Six impenetrable particles of unequal masses

Point particles of masses 3, 4, 3, 4, 6 and 6 keep that order in a hard box of length 1. H = −Σ(1/mᵢ)∂ᵢ², and ψ vanishes at every contact, so this is a billiard in a 6-simplex. Bound its ground energy E, in units of π².

Bounds are rounded outwards (lower ones down, upper ones up). Percentages come from the printed bounds.

Equal masses m are free fermions with E = 91/m, and adding mass lowers E, so 91/6 ≤ E ≤ 91/3.

Let s₀, …, s₆ be the gaps. Their product φ is positive, and its local energy Hφ/φ, whose minimum is a lower bound (Barta), is 2/(3s₀s₁) + 1/(2s₁s₂) + 2/(3s₂s₃) + 1/(2s₃s₄) + 1/(3s₄s₅) + 1/(3s₅s₆). Apply AM–GM with the weights (8, 4, 6, 5, 4, 6)/33. The resulting monomial is least at s = (8, 12, 10, 11, 9, 10, 6)/66, so π²E ≥ 8×33³/(6⁶·8⁸·9⁹·10²⁰·11¹¹·12¹²·16⁴·18⁶·20⁵·24¹²·36⁶)^(1/33), or E ≥ 13.86.

Dropping the kinetic energy of every (k + 1)-th particle turns it into a wall that may stand anywhere. A block between walls costs e/length², and by Hölder the blocks together cost at least (Σ∛e)³. Unequal blocks are triangles and tetrahedra, certified by finite elements. Their e and all cube roots are rounded down.

k | frozen particles | blocks' masses and e | cost
1 | 1, 3, 5 | (4) 1/4; (4) 1/4; (6) 1/6 | (0.629 + 0.629 + 0.550)³ ≥ 5.910
1 | 2, 4, 6 | (3) 1/3; (3) 1/3; (6) 1/6 | (0.693 + 0.693 + 0.550)³ ≥ 7.256
2 | 1, 4 | (4, 3) 1.450; (6, 6) 5/6 | (1.131 + 0.941)³ ≥ 8.895
2 | 2, 5 | (3) 1/3; (3, 4) 1.450; (6) 1/6 | (0.693 + 1.131 + 0.550)³ ≥ 13.37
2 | 3, 6 | (3, 4) 1.450; (4, 6) 1.031 | (1.131 + 1.010)³ ≥ 9.814
3 | 1, 5 | (4, 3, 4) 3.835; (6) 1/6 | (1.565 + 0.550)³ ≥ 9.460
3 | 2, 6 | (3) 1/3; (3, 4, 6) 3.419 | (0.693 + 1.506)³ ≥ 10.63
3 | 3 | (3, 4) 1.450; (4, 6, 6) 2.713 | (1.131 + 1.394)³ ≥ 16.09
3 | 4 | (3, 4, 3) 4.304; (6, 6) 5/6 | (1.626 + 0.941)³ ≥ 16.91

Each particle moves in k of its k + 1 rows, so E ≥ 5.910 + 7.256 ≥ 13.16, E ≥ (8.895 + 13.37 + 9.814)/2 ≥ 16.03 and E ≥ (9.460 + 10.63 + 16.09 + 16.91)/3 ≥ 17.69. From above, try Πsᵃ, with a power a for each gap.

gap | adjacent Σ1/m | a | Σ(1/m)/(2a − 1) | mean s
s₀ | 1/3 | 5/4 | 2/9 | 3.5/25.5 = 0.137
s₁ | 1/3 + 1/4 = 7/12 | 3/2 | 7/24 | 4/25.5 = 0.157
s₂ | 1/4 + 1/3 = 7/12 | 3/2 | 7/24 | 4/25.5 = 0.157
s₃ | 1/3 + 1/4 = 7/12 | 3/2 | 7/24 | 4/25.5 = 0.157
s₄ | 1/4 + 1/6 = 5/12 | 5/4 | 5/18 | 3.5/25.5 = 0.137
s₅ | 1/6 + 1/6 = 1/3 | 5/4 | 2/9 | 3.5/25.5 = 0.137
s₆ | 1/6 | 1 | 1/6 | 3/25.5 = 0.118

With Σ(2a + 1) = 25.5 and the fourth column's sum, Dirichlet's integral gives π²E ≤ 24.5×23.5×(127/72)/4. A polynomial factor improves on it:

degree | terms | E ≤ | excess over 17.69 | time
0 | 1 | 25.73 | 45% | 5 ms
1 | 7 | 25.57 | 45% | 6 ms
2 | 28 | 23.61 | 33% | 8 ms
3 | 84 | 23.15 | 31% | 20 ms

So 17.69 ≤ E ≤ 23.15, where the lower bound is that of k = 3. The last trial state has the mean gaps (0.132, 0.160, 0.162, 0.162, 0.144, 0.133, 0.107).